Relaxation rate of a birth–death process with mate-limited reproduction

A count n = 0, 1, 2, … rises by one at rate b(n) = 4(n + 1) + n²/(n + 2) (stimulated and spontaneous emission + mate-limited reproduction) and falls by one at rate d(n) = 0.1n(n + 1) + 8 min(n, 1) (recombination with an excess partner + service). Bound the generator's gap Δ, with no cut-off on n.

Bounds are rounded outwards (lower ones down, upper ones up), and the constant B in Hardy's inequality is rounded up. Percentages come from the printed bounds.

For any observable f, the differences f(n+1) − f(n) decay under a tridiagonal matrix whose row n is −d(n), a(n) = b(n) + d(n+1), −b(n+1). Constants drop out, so its lowest level is Δ. A positive trial vector with successive ratios v(n) gives Chen's Barta-type bound Δ ≥ inf κ(n), κ = a(n) − d(n)/v(n−1) − b(n+1)v(n).
With v = 1, κ = (n³ − 19n² − 114n − 124)/[5(n + 2)(n + 3)] for n ≥ 1, and runs 58/15, −64/15, −4.2, −61/15, −82/21, −261/70, …. Its least value is at n = 1, and gives no bound.

From π(n+1)/π(n) = b(n)/d(n+1), the equilibrium π runs 4.0×10⁻¹¹, 1.9×10⁻¹¹, 1.9×10⁻¹¹, 2.6×10⁻¹¹, 4.7×10⁻¹¹, 9.7×10⁻¹¹, 2.2×10⁻¹⁰, 5.2×10⁻¹⁰, 1.3×10⁻⁹, 3.2×10⁻⁹, 8.0×10⁻⁹, 2.0×10⁻⁸, 4.8×10⁻⁸, 1.1×10⁻⁷, 2.7×10⁻⁷, 6.0×10⁻⁷, 1.3×10⁻⁶, 2.8×10⁻⁶, 5.8×10⁻⁶, 0.000012, 0.000023, 0.000043, …, with median 46 and peaks at 0 and 46. Hardy's inequality gives Δ ≥ 1/(4B), where B is the largest product of a tail's probability and the resistance Σ1/(πb) between it and the median. From the unrounded π, the largest on each side are 5.896×10⁻¹¹ × 1.397×10¹⁰ for n ≤ 1 and 0.2052 × 0.5752 for n ≥ 53. So Δ ≥ 1/(4 × 0.824) ≥ 0.303.

To force κ ≥ x, take p(n) = b(n+1)v(n) from the pivots p(n) = a(n) − x − b(n)d(n)/p(n−1). Long values of b, d and a are shown to five digits, but used unrounded:
n | b | d | a | p at x = 0.89, rounded down | at 0.9, up
0 | 4 | 0 | 12.2 | 11.31 | 11.3
1 | 25/3 | 8.2 | 254/15 | 10 | 9.987
2 | 13 | 8.6 | 22.2 | 10.13 | 10.11
3 | 17.8 | 9.2 | 27.8 | 10.74 | 10.71
4 | 68/3 | 10 | 101/3 | 11.67 | 11.61
5 | 193/7 | 11 | 1392/35 | 12.89 | 12.75
6 | 32.5 | 12.2 | 46.1 | 14.44 | 14.11
7 | 337/9 | 13.6 | 2369/45 | 16.48 | 15.66
8 | 42.4 | 15.2 | 59.4 | 19.4 | 17.35
9 | 521/11 | 17 | 730/11 | 23.96 | 19.06
10 | 157/3 | 19 | 1103/15 | 31.14 | 20.47
11 | 745/13 | 21.2 | 5259/65 | 41 | 20.66
12 | 436/7 | 23.6 | 3097/35 | 51.74 | 16.44
13 | 1009/15 | 26.2 | 1444/15 | 61.31 | −11.83
14 | 72.25 | 29 | 104.25 | 69.18 | –
15 | 1313/17 | 32 | 9557/85 | 75.81 | –
16 | 740/9 | 35.2 | 5437/45 | 81.75 | –
17 | 1657/19 | 38.6 | 12294/95 | 87.34 | –
18 | 92.2 | 42.2 | 138.2 | 92.76 | –
19 | 2041/21 | 46 | 3091/21 | 98.1 | –
20 | 1124/11 | 50 | 8601/55 | 103.4 | –
21 | 2465/23 | 54.2 | 165.77 | 108.7 | –
22 | 673/6 | 58.6 | 5261/30 | 114 | –
23 | 117.16 | 63.2 | 185.16 | 119.3 | –
24 | 1588/13 | 68 | 2537/13 | 124.6 | –
25 | 3433/27 | 73 | 205.35 | 129.9 | –
26 | 925/7 | 78.2 | 7551/35 | 135.3 | –
27 | 3977/29 | 83.6 | 226.34 | 140.7 | –
28 | 2132/15 | 89.2 | 3557/15 | 146.1 | –
29 | 4561/31 | 95 | 7692/31 | 151.5 | –
30 | 152.125 | 101 | 259.325 | 157 | –
31 | 5185/33 | 107.2 | 270.72 | 162.5 | –
32 | 2756/17 | 113.6 | 23997/85 | – | –
As p(31) ≥ b(32), continue with v = 1. Then κ(32 + j) − 0.89 ≥ (20j³ + 1451j² + 28699j + 84890)/[100(j + 34)(j + 35)] ≥ 0, so Δ ≥ 0.89. The pivot −11.83 shows that a finite block has a level at or below 0.9, so Δ ≤ 0.9.

The same two tests, with x optimized:
pivots kept | tail v | Δ ≥ | Δ ≤ | width over the best upper bound | seconds
3 | 1 | none | 3.32 | – | 0.1
5 | 1 | none | 1.46 | – | 0.1
8 | 1 | none | 0.948 | – | 0.1
11 | 1 | none | 0.901 | – | 0.1
14 | 1 | none | 0.8965 | – | 0.1
16 | 1 | none | 0.8962 | – | 0.09
19 | 1 | none | 0.8962 | – | 0.1

So 0.89 ≤ Δ ≤ 0.8962, a width of 0.69% of the upper bound. Hardy reaches 34% of that bound. The test function n has ⟨b⟩/Var n ≈ 235.2/52.09, about 5.04 times that bound (uncertified).